Sharing out the kinetic energy in Li₂H₃⁸⁺ as a piece of the triangular lattice

Nuclei 1–5, of charges 3, 1, 1, 1, 3, are fixed in the xy plane at (0,1), (1,0), (2,1), (3,0) and (4,1), with x in units of 0.25 and y in units of 0.25√3. An electron in ℝ³, at distances r₁, …, r₅ from them, has H = −½Δ − 3/r₁ − 1/r₂ − 1/r₃ − 1/r₄ − 3/r₅ in atomic units. How well do fragments of fewer than 5 nuclei bound its ground energy E from below?

Bounds are rounded outwards (lower ones down, upper ones up). Gaps, and the percentages of them closed, come from the printed bounds.

The point group C₂v makes the sites within {1,5} and {2,4} equivalent. The distances are
site | to 1 | to 2 | to 3 | to 4 | to 5
1 | 0 | 0.5 | 0.5 | 0.866 | 1
2 | 0.5 | 0 | 0.5 | 0.5 | 0.866
3 | 0.5 | 0.5 | 0 | 0.5 | 0.5

If H is an average of Hamiltonians with charges on fewer sites, E is at least the average of their ground energies, since H's ground state is a trial state for each of these fragments. If each fragment's weight is shared among its images under C₂v, it's enough to match the total charges 6 on {1,5}, 2 on {2,4} and 1 on {3}. Single atoms do best with charge 9 each and the weights 2/3, 2/9 and 1/9, which gives E ≥ −40.5. For more sites, a search with linear programs picks weights, and charges in steps of 0.5. Pairs are certified in spheroidal coordinates, larger fragments by Birman–Schwinger.

With nearest-neighbour pairs:
−½Δ − 6/r₁ − 3/r₂ (sites 0.5 apart) ≥ −24.26, weight 2/3
−½Δ − 6/r₁ − 3/r₃ (sites 0.5 apart) ≥ −24.26, weight 1/3
The charges add up: (2/3)(6) + (1/3)(6) = 6 on {1,5}; (2/3)(3) = 2 on {2,4}; (1/3)(3) = 1 on {3}. So E ≥ −(2/3)(24.26) − (1/3)(24.26) ≥ −24.26.

With all pairs:
−½Δ − 5/r₁ − 5/r₄ (sites 0.866 apart) ≥ −19.22, weight 21/94
−½Δ − 4.5/r₁ − 4.5/r₅ (sites 1 apart) ≥ −15.32, weight 51/94
−½Δ − 3.5/r₂ − 4/r₃ (sites 0.5 apart) ≥ −16.05, weight 5/47
−½Δ − 4/r₂ − 4.5/r₃ ≥ −19.47, weight 6/47
The charges add up: (21/94)(5) + (51/94)(9) = 6 on {1,5}; (21/94)(5) + (5/47)(3.5) + (6/47)(4) = 2 on {2,4}; (5/47)(4) + (6/47)(4.5) = 1 on {3}. So E ≥ −(21/94)(19.22) − (51/94)(15.32) − (5/47)(16.05) − (6/47)(19.47) ≥ −16.80.

With triples:
−½Δ − 3/r₁ − 2.5/r₂ − 4/r₅ (sites 0.5, 1, 0.866 apart) ≥ −15.06, weight 3/5
−½Δ − 2.5/r₁ − 2.5/r₃ − 2.5/r₄ (sites 0.5, 0.866, 0.5 apart) ≥ −12.78, weight 1/10
−½Δ − 3/r₁ − 2.5/r₃ − 3/r₄ ≥ −15.03, weight 1/12
−½Δ − 3/r₁ − 2.5/r₃ − 3/r₅ (sites 0.5, 1, 0.5 apart) ≥ −14.59, weight 13/60
The charges add up: (3/5)(7) + (1/10)(2.5) + (1/12)(3) + (13/60)(6) = 6 on {1,5}; (3/5)(2.5) + (1/10)(2.5) + (1/12)(3) = 2 on {2,4}; (1/10)(2.5) + (1/12)(2.5) + (13/60)(2.5) = 1 on {3}. So E ≥ −(3/5)(15.06) − (1/10)(12.78) − (1/12)(15.03) − (13/60)(14.59) ≥ −14.73.

With quadruples:
−½Δ − 2.5/r₁ − 1.5/r₂ − 1.5/r₃ − 3/r₅ (sites 0.5, 0.5, 1, 0.5, 0.866, 0.5 apart) ≥ −13.45, weight 2/3
−½Δ − 3.5/r₁ − 1.5/r₂ − 1.5/r₄ − 3.5/r₅ (sites 0.5, 0.866, 1, 0.5, 0.866, 0.5 apart) ≥ −15.81, weight 1/3
The charges add up: (2/3)(5.5) + (1/3)(7) = 6 on {1,5}; (2/3)(1.5) + (1/3)(3) = 2 on {2,4}; (2/3)(1.5) = 1 on {3}. So E ≥ −(2/3)(13.45) − (1/3)(15.81) ≥ −14.24.

All 5 nuclei together, with 13 Sturmian shells each, give −14.093 ≤ E ≤ −14.075 in 2.5 s. Gaps are measured from −14.075.
fragments | site sets tried | lower | gap/(−E) | previous gap closed | added time
atoms | 3 | −40.5 | 188% | – | –
nearest-neighbour pairs | 4 | −24.26 | 72% | 61% | 0.5 s
all pairs | 6 | −16.80 | 19% | 73% | 0.2 s
triples | 6 | −14.73 | 4.7% | 76% | 13 s
quadruples | 3 | −14.24 | 1.2% | 75% | 28 s

By weight, the chosen pairs are 0.853 apart, against 0.623 over all 10 pairs. Searching again without one pair and its equivalents takes −16.80 to −22.40 for {1,5}, −17.25 for {1,4} and −16.98 for {2,3}. The pair bound lets each fragment choose its own state, with these uncertified moments:
state | ⟨−½Δ⟩ | ⟨1/r⟩ at 1,5 | ⟨1/r⟩ at 2,4 | ⟨1/r⟩ at 3
{1,4}, charges 5, 5 | 10.9 | 3.01 | 3.01 | –
{1,5}, charges 4.5, 4.5 | 8.84 | 2.68 | – | –
{2,3}, charges 3.5, 4 | 9.04 | – | 3.01 | 3.63
{2,3}, charges 4, 4.5 | 10.7 | – | 3.15 | 3.90
all 5 | 5.1 | 2.13 | 1.96 | 2.57
On average they pay 9.56 of kinetic energy for 26.4 of attraction, where the real state pays 5.1 for 19.2.